The transverse-field Ising model on a sawtooth ring of 6 triangles, at Γ = 1.5

With Pauli matrices on 12 sites, H = C − Γ Σ Xᵢ and C = Σ J ZᵢZⱼ over 18 bonds:
J = 2 on 1–12, 2–3, 5–6, 7–8, 8–9, 9–10, 10–11, 11–12
J = 1 on 1–2, 1–11, 6–7, 7–9
J = −1 on 1–3, 3–4, 3–5, 4–5, 5–7, 9–11
Bound the lowest energy E₀.

Bounds are rounded outwards (lower ones down, upper ones up), and the values g(b) are rounded down before they are summed. Errors come from the printed bounds.

C is least, −22, in 2 configurations, such as {1,3,4,5,7,9,11} down, which frustrates 1–11, 7–9. So −22 − 12×1.5 = −40 ≤ E₀ ≤ −22. Give each site half of its bonds' energy, of size at most ½Σ|J|. Xᵢ anticommutes with that, so E₀ ≥ −√(1.5² + 1²) − 2×√(1.5² + 1.5²) − 3×√(1.5² + 2²) − 4×√(1.5² + 2.5²) − 2×√(1.5² + 3²) ≥ −31.916.

No off-diagonal element is positive, so E₀ ≥ min Hψ/ψ over configurations, for any ψ > 0 (Barta). Take ψ = r^(C/2) with r = 0.765. If flipping site i raises C by 2bᵢ, then Hψ/ψ = Σ g(bᵢ) with g(b) = −b/2 − 1.5×0.765ᵇ, which is at least −3.301 at b = 6, −2.894 at 5, −2.514 at 4, −2.172 at 3, −1.878 at 2, −1.648 at 1, −1.5 at 0, −1.461 at −1, −1.564 at −2, −1.851 at −3, −2.38 at −4, −3.226 at −5, −4.484 at −6. The worst configuration at 9 of the 20 values of C:
C | configurations | down spins of the worst | Hψ/ψ
−22 | 2 | {1,3,4,5,7,9,11} | 2g(5) + 5g(4) + 4g(3) + g(2) ≥ −28.924
−18 | 10 | {2,6,9,11} | 2g(6) + 2g(5) + g(4) + 2g(3) + g(2) + 2g(1) + 2g(0) ≥ −27.422
−16 | 36 | {1,3,4,5,9,11} | g(6) + g(5) + 3g(4) + 3g(3) + g(2) + g(1) + g(0) + g(−3) ≥ −27.13
−8 | 288 | {3,4,5,7,8,10} | g(6) + g(5) + g(4) + 2g(3) + g(2) + 2g(1) + 2g(0) + g(−4) + g(−5) ≥ −26.833
−4 | 400 | {3,4,5,7,9} | g(5) + g(4) + 3g(3) + 2g(2) + g(1) + g(0) + g(−4) + g(−5) + g(−6) ≥ −28.918
0 | 440 | {3,5,7,9} | g(4) + 3g(3) + g(2) + 2g(1) + g(0) + g(−2) + g(−4) + g(−5) + g(−6) ≥ −27.358
6 | 236 | {3,4,7,9} | g(4) + g(2) + 3g(1) + 2g(0) + g(−1) + g(−4) + 2g(−5) + g(−6) ≥ −27.113
10 | 222 | {3,4,5} | 2g(3) + g(2) + 2g(1) + 5g(−4) + 2g(−5) ≥ −27.87
18 | 12 | {2,3} | g(0) + 2g(−1) + 3g(−3) + 5g(−4) + g(−5) ≥ −25.101
The other 11 values of C give at least −27.759, so Barta's bound is E₀ ≥ −28.924.

The eigenvector certifies −26.07181 ≤ E₀ ≤ −26.07180. It has mean X ≈ 0.49, and weight ≈ 0.46 on the 2 minima of C. Optimized Barta and Rayleigh bounds, with sizes counted after symmetry, and errors from that upper end relative to the 4.0718 that it gains below −22:
  log ψ ∝ C (1 parameter): −28.918 (70%) and −25.212 (21%)
  a weight per bond (10 parameters): −27.530 (36%) and −25.459 (15%)
  + ZᵢZⱼ at distance 2 (22 parameters, 0.2 s): −26.632 (14%) and −25.938 (3.3%)
  + all ZᵢZⱼ (36 parameters, 0.1 s): −26.511 (11%) and −25.993 (1.9%)
  + any function of each bᵢ (45 parameters, 0.4 s): −26.291 (5.4%) and −26.034 (0.93%)
Minimizing ⟨H⟩ subject only to ⟨O†O⟩ ≥ 0 needs no enumeration. It gives −26.844 (19%; 115 moments) with O spanned by 1 and single Paulis, −26.844 (19%; 266 moments) with bond ZZ too and −26.150 (1.9%; 1822 moments, 2 s) with all bond strings.

The two simple lower bounds at other fields, each retuned, with wC shared out among the sites and the rest bounded by C's minimum:
Γ | w | anticommutation ≥ | r | Barta ≥ | E₀ ≤
0.25 | 0.2 | −23.66 | 0.545 | −22.38 | −22.10
1 | 0.75 | −28.60 | 0.71 | −25.57 | −23.75
3 | 1 | −44.80 | 0.8547 | −42.44 | −39.67
10 | 1 | −122.98 | 0.9513 | −122.02 | −121.05